The anatomy of a DQG certificate for HBeOH with Be–O at 2 Å, (10e, 10o)

The model geometry is linear, with these bond lengths in Å: Be–O 1.39; Be–H1 1.33; O–H2 0.95. From there Be–O is set to 2 Å, the pieces moving rigidly. H is the Coulomb Hamiltonian of 10 electrons in the 10 natural orbitals of a ¹A₁ CASSCF/cc-pVDZ solution, with 2 inner orbitals (2 a₁) kept full. This finite model is defined by its integrals in double precision, and its lower bounds say nothing about the continuum.

Orbitals (C2v labels; main atomic weights; outer means beyond the valence shells):
1 (a₁): mainly s (σ); O 2s 77%, H2 1s 18%
2 (a₁): σ(Be–H1); H1 1s 64%, Be 2s 27%
3 (b₁), 4 (b₂): O 2pπ
5 (a₁): σ(Be–O, O–H2); O 2p 69%, H2 1s 13%
6 (a₁): σ*(Be–O, Be–H1); Be 2s 46%, O 2p 14%, H1 1s 13%, non-valence 13%
7 (b₁), 8 (b₂): outer O pπ
9 (a₁): σ*(Be–H1, O–H2); H2 1s 42%, Be 2s 12%, Be 2p 10%
10 (a₁): σ*(Be–O, Be–H1); Be 2p 57%, H2 1s 12%, non-valence 17%

The determinant Φ with occupations |2222200000⟩ lies at −90.6031 hartree. E is H's lowest singlet eigenvalue, in millihartree (mEh) from there, and −E will be called the correlation energy. Which spin and symmetry blocks of the D, Q and G conditions carry the lower bound, and which squares hold its slack?

Energy bounds are rounded outwards (lower ones down, upper ones up). The gaps and percentages that follow come from the printed numbers, except the channels' shares in Φ and Ψ, which are rounded to add up to 100%.

⟨H⟩ is linear in the one- and two-electron density matrices (the moments), so its minimum under conditions that every state obeys is a lower bound, here certified in interval arithmetic. The minimizing moments are called the optimum. With annihilators a, occupations n = a†a and their total N, ⟨B†B⟩ ≥ 0 for any linear combination B of monomials aa (D), a†a† (Q) or a†a (G). For aaa (T1) or a†aa (T2), the three-electron terms cancel in ⟨B†B + BB†⟩ ≥ 0. T2′ is ⟨B†B + CC†⟩ ≥ 0, where C is of type a†aa and B adds single annihilators to it. The moments are spin-invariant, and obey the sum rules ⟨X(N − 10)⟩ = ⟨XS_z⟩ = 0 for X = 1 or a†a. So the 10 electrons form 15 singlet and 30 triplet pairs, as do the 10 holes. The singlet operators are P(p,q) = (a_p↑a_q↓ + a_q↑a_p↓)/√2, P(p,p) = a_p↑a_p↓ and C(p,q) = (a†_p↑a_q↑ + a†_p↓a_q↓)/√2, and the triplets are represented by R(p,q) = a_p↑a_q↑ and M(p,q) = a†_p↑a_q↓. Each condition thus splits into a singlet and a triplet channel, which are matrices with a row for each operator.

Full CI (5,180 ¹A₁ functions) gives a state Ψ with the leading weights |2222200000⟩ 0.943, |2211201100⟩ 0.0062, |2212111000⟩ 0.0046, |2221110100⟩ 0.0046, |2202202000⟩ 0.0040, |2220200200⟩ 0.0040 and occupations 1.984, 1.979, 1.973, 1.973, 1.972, 0.029, 0.026, 0.026, 0.021, 0.017. Ψ proves E ≤ −151.511 and is numerically exact, so a lower bound's gap to that is its own slack. DQG gives E ≥ −164.47 in 0.7 s, a gap of 12.959 mEh, or 8.6% of the correlation energy.

The multipliers found write H − L = Σ w B†B, with L the bound and w ≥ 0 in mEh, up to the sum rules and the spin average. So in Φ the squares add up to −L = 164.47 mEh. These are the largest, with the leading terms of each normalized B (all such details are uncertified).
block | terms of B that annihilate Φ | its other terms | w | ⟨B†B⟩ in Φ | product
G singlet A₁ | −0.37 C(3,7) − 0.37 C(4,8) − 0.33 C(5,6) + … | 0.39 C(2,2) − 0.13 C(1,1) − 0.10 C(7,3) − 0.10 C(8,4) − 0.10 C(3,3) + … | 2436 | 0.037 | 90.1
G singlet A₁ | 0.36 C(5,9) − 0.33 C(1,9) − 0.28 C(9,10) + … | 0.38 C(2,2) − 0.17 C(1,1) − 0.10 C(5,5) + 0.07 C(7,3) + 0.07 C(8,4) + … | 1062 | 0.017 | 18.1
G triplet A₁ | 0.48 M(3,7) + 0.48 M(4,8) − 0.39 M(1,9) + … | −0.06 M(7,3) − 0.06 M(8,4) − 0.05 M(6,5) + 0.04 M(9,1) − 0.03 M(9,5) + … | 898 | 0.014 | 12.6
G singlet A₁ | 0.41 C(5,10) + 0.33 C(1,5) − 0.32 C(2,9) + … | −0.20 C(2,2) + 0.08 C(3,3) + 0.08 C(4,4) + 0.05 C(5,5) + 0.04 C(6,2) + … | 714 | 0.0084 | 6.00
That is 77% of the sum.

In Ψ they add up to the gap, and the bound would be exact if every B annihilated Ψ. These are the largest there.
block | terms of B that annihilate Φ | its other terms | w | ⟨B†B⟩ in Ψ | product
G singlet B₁ | 0.53 C(1,7) + 0.46 C(1,3) − 0.38 C(3,10) + … | 0.03 C(7,1) − 0.02 C(10,3) − 0.02 C(9,3) + … | 767 | 0.0012 | 0.920
G singlet B₂ | 0.53 C(1,8) + 0.46 C(1,4) − 0.38 C(4,10) + … | 0.03 C(8,1) − 0.02 C(10,4) − 0.02 C(9,4) + … | 767 | 0.0012 | 0.920
G singlet A₁ | 0.45 C(1,5) + 0.43 C(1,6) + 0.40 C(1,9) + … | −0.10 C(1,1) + 0.06 C(3,3) + 0.06 C(4,4) − 0.05 C(2,2) + 0.03 C(5,5) + … | 851 | 0.00089 | 0.757
G singlet A₁ | −0.37 C(3,7) − 0.37 C(4,8) − 0.33 C(5,6) + … | 0.39 C(2,2) − 0.13 C(1,1) − 0.10 C(7,3) − 0.10 C(8,4) − 0.10 C(3,3) + … | 2436 | 0.00029 | 0.706
That is 25% of the sum.

Each channel's share of those two sums, over all its squares before rounding, and the bound without it:
channel | rows | in Φ | in Ψ | E ≥ without it | factor on the gap
D singlet | 55 | 4% | 5% | −168.42 | ×1.30
D triplet | 45 | < 1% | 1% | −165.43 | ×1.07
Q singlet | 55 | 6% | 7% | −170.37 | ×1.46
Q triplet | 45 | < 1% | 5% | −164.64 | ×1.01
G singlet | 100 | 76% | 60% | −1376 | ×94.5
G triplet | 100 | 14% | 22% | −177.5 | ×2.01

Without the G singlet, the optimum violates G, for example on orbitals 2 [σ(Be–H1)], 3 [O 2pπ] and 7 [outer O pπ]. Take B₁ = a†₂↑a₃↑ and B₂ = a†₂↑a₇↑.
rounded mean of | Ψ | optimum
B₁†B₁ = (1−n₂↑)n₃↑ = n₃↑ − n₂↑n₃↑ | 0.010 | 0.247
B₂†B₂ = (1−n₂↑)n₇↑ = n₇↑ − n₂↑n₇↑ | 0.000 | 0.110
B₁†B₂ = (1 − n₂↑)a†₃↑a₇↑ | 0.000 | −0.209
In the last column the cross term's size exceeds the Cauchy–Schwarz limit √(0.247×0.110) = 0.165. For B = B₁ + B₂, ⟨B†B⟩ = 0.247 + 0.110 − 2×0.209 = −0.061, against 0.010 in Ψ.

Without the G triplet, the optimum violates G, for example on orbitals 2 [σ(Be–H1)], 3 [O 2pπ] and 7 [outer O pπ]. Take B₁ = a†₃↑a₃↓, B₂ = a†₇↑a₇↓ and B₃ = a†₂↑a₂↓.
rounded mean of | Ψ | optimum
B₁†B₁ = (1−n₃↑)n₃↓ = n₃↓ − n₃↑n₃↓ | 0.0082 | 0.0063
B₂†B₂ = (1−n₇↑)n₇↓ = n₇↓ − n₇↑n₇↓ | 0.0082 | 0.0054
B₃†B₃ = (1−n₂↑)n₂↓ = n₂↓ − n₂↑n₂↓ | 0.0009 | 0.0000
B₁†B₂ = a†₃↓a₃↑a†₇↑a₇↓ = a†₃↓a†₇↑a₇↓a₃↑ | −0.0067 | −0.0065
B₁†B₃ = a†₃↓a₃↑a†₂↑a₂↓ = a†₂↑a†₃↓a₃↑a₂↓ | 0.0000 | 0.0020
B₂†B₃ = a†₇↓a₇↑a†₂↑a₂↓ = a†₂↑a†₇↓a₇↑a₂↓ | 0.0000 | 0.0004
For B = B₁ + B₂ − B₃, the last column gives ⟨B†B⟩ = 0.0063 + 0.0054 + 0.0000 − 2×0.0065 − 2×0.0020 − 2×0.0004 = −0.0061, against 0.0039 in Ψ.

Without the Q singlet, the optimum violates Q, for example on orbitals 3 [O 2pπ], 5 [σ(Be–O, O–H2)] and 6 [σ*(Be–O, Be–H1)]. Take B₁ = a†₆↑a†₆↓, B₂ = a†₅↑a†₅↓ and B₃ = a†₃↑a†₃↓.
rounded mean of | Ψ | optimum
B₁†B₁ = (1−n₆↑)(1−n₆↓) = 1 − n₆↑ − n₆↓ + n₆↑n₆↓ | 0.9759 | 0.9738
B₂†B₂ = (1−n₅↑)(1−n₅↓) = 1 − n₅↑ − n₅↓ + n₅↑n₅↓ | 0.0053 | 0.0047
B₃†B₃ = (1−n₃↑)(1−n₃↓) = 1 − n₃↑ − n₃↓ + n₃↑n₃↓ | 0.0051 | 0.0028
B₁†B₂ = a₆↓a₆↑a†₅↑a†₅↓ = a†₅↑a†₅↓a₆↓a₆↑ | −0.0526 | −0.0745
B₁†B₃ = a₆↓a₆↑a†₃↑a†₃↓ = a†₃↑a†₃↓a₆↓a₆↑ | −0.0095 | −0.0236
B₂†B₃ = a₅↓a₅↑a†₃↑a†₃↓ = a†₃↑a†₃↓a₅↓a₅↑ | 0.0016 | −0.0043
For B = B₁ + 7B₂ + 5B₃, the last column gives ⟨B†B⟩ = 0.9738 + 49×0.0047 + 25×0.0028 − 14×0.0745 − 10×0.0236 − 70×0.0043 = −0.3059, against 0.6437 in Ψ.

Without the D singlet, the optimum violates D, for example on orbitals 3 [O 2pπ] and 7, 8 [outer O pπ]. Take B₁ = a₃↓a₃↑, B₂ = a₈↓a₈↑ and B₃ = a₇↓a₇↑.
rounded mean of | Ψ | optimum
B₁†B₁ = n₃↑n₃↓ | 0.9784 | 0.9774
B₂†B₂ = n₈↑n₈↓ | 0.0047 | 0.0044
B₃†B₃ = n₇↑n₇↓ | 0.0047 | 0.0044
B₁†B₂ = a†₃↑a†₃↓a₈↓a₈↑ | −0.0064 | −0.0189
B₁†B₃ = a†₃↑a†₃↓a₇↓a₇↑ | −0.0652 | −0.0730
B₂†B₃ = a†₈↑a†₈↓a₇↓a₇↑ | 0.0010 | −0.0038
For B = B₁ + 5B₂ + 8B₃, the last column gives ⟨B†B⟩ = 0.9774 + 25×0.0044 + 64×0.0044 − 10×0.0189 − 16×0.0730 − 80×0.0038 = −0.2920, against 0.3695 in Ψ.

Without the D triplet, the optimum violates D, for example on orbitals 6 [σ*(Be–O, Be–H1)], 9 [σ*(Be–H1, O–H2)] and 10 [σ*(Be–O, Be–H1)]. Take B₁ = a₁₀↑a₉↑ and B₂ = a₁₀↑a₆↑.
rounded mean of | Ψ | optimum
B₁†B₁ = n₉↑n₁₀↑ | 0.0002 | 0.0014
B₂†B₂ = n₆↑n₁₀↑ | 0.0003 | 0.0009
B₁†B₂ = n₁₀↑a†₉↑a₆↑ | 0.0001 | 0.0023
In the last column the cross term's size exceeds the Cauchy–Schwarz limit √(0.0014×0.0009) = 0.0011. For B = B₁ − B₂, ⟨B†B⟩ = 0.0014 + 0.0009 − 2×0.0023 = −0.0023, against 0.0003 in Ψ.

Dropping a single symmetry block of G gives these lower bounds, and factors on the gap.
symmetry | rows | singlet | triplet
A₁ | 44 | −1340 (×91.7) | −176.8 (×1.95)
A₂ | 8 | −168.35 (×1.30) | −164.52 (×1.00)
B₁ | 24 | −174.6 (×1.78) | −164.87 (×1.03)
B₂ | 24 | −174.6 (×1.78) | −164.87 (×1.03)

Adding three-index channels to DQG, one at a time:
added | rows | E ≥ | gap closed | seconds
T1 doublet | 330 | −156.80 | 59% | 1.3
T1 quartet | 120 | −162.09 | 18% | 0.7
T2′ doublet | 1010 | −151.999 | 96% | 8.4
T2′ quartet | 450 | −157.12 | 57% | 1.4
all four | 1910 | −151.999 | 96% | 11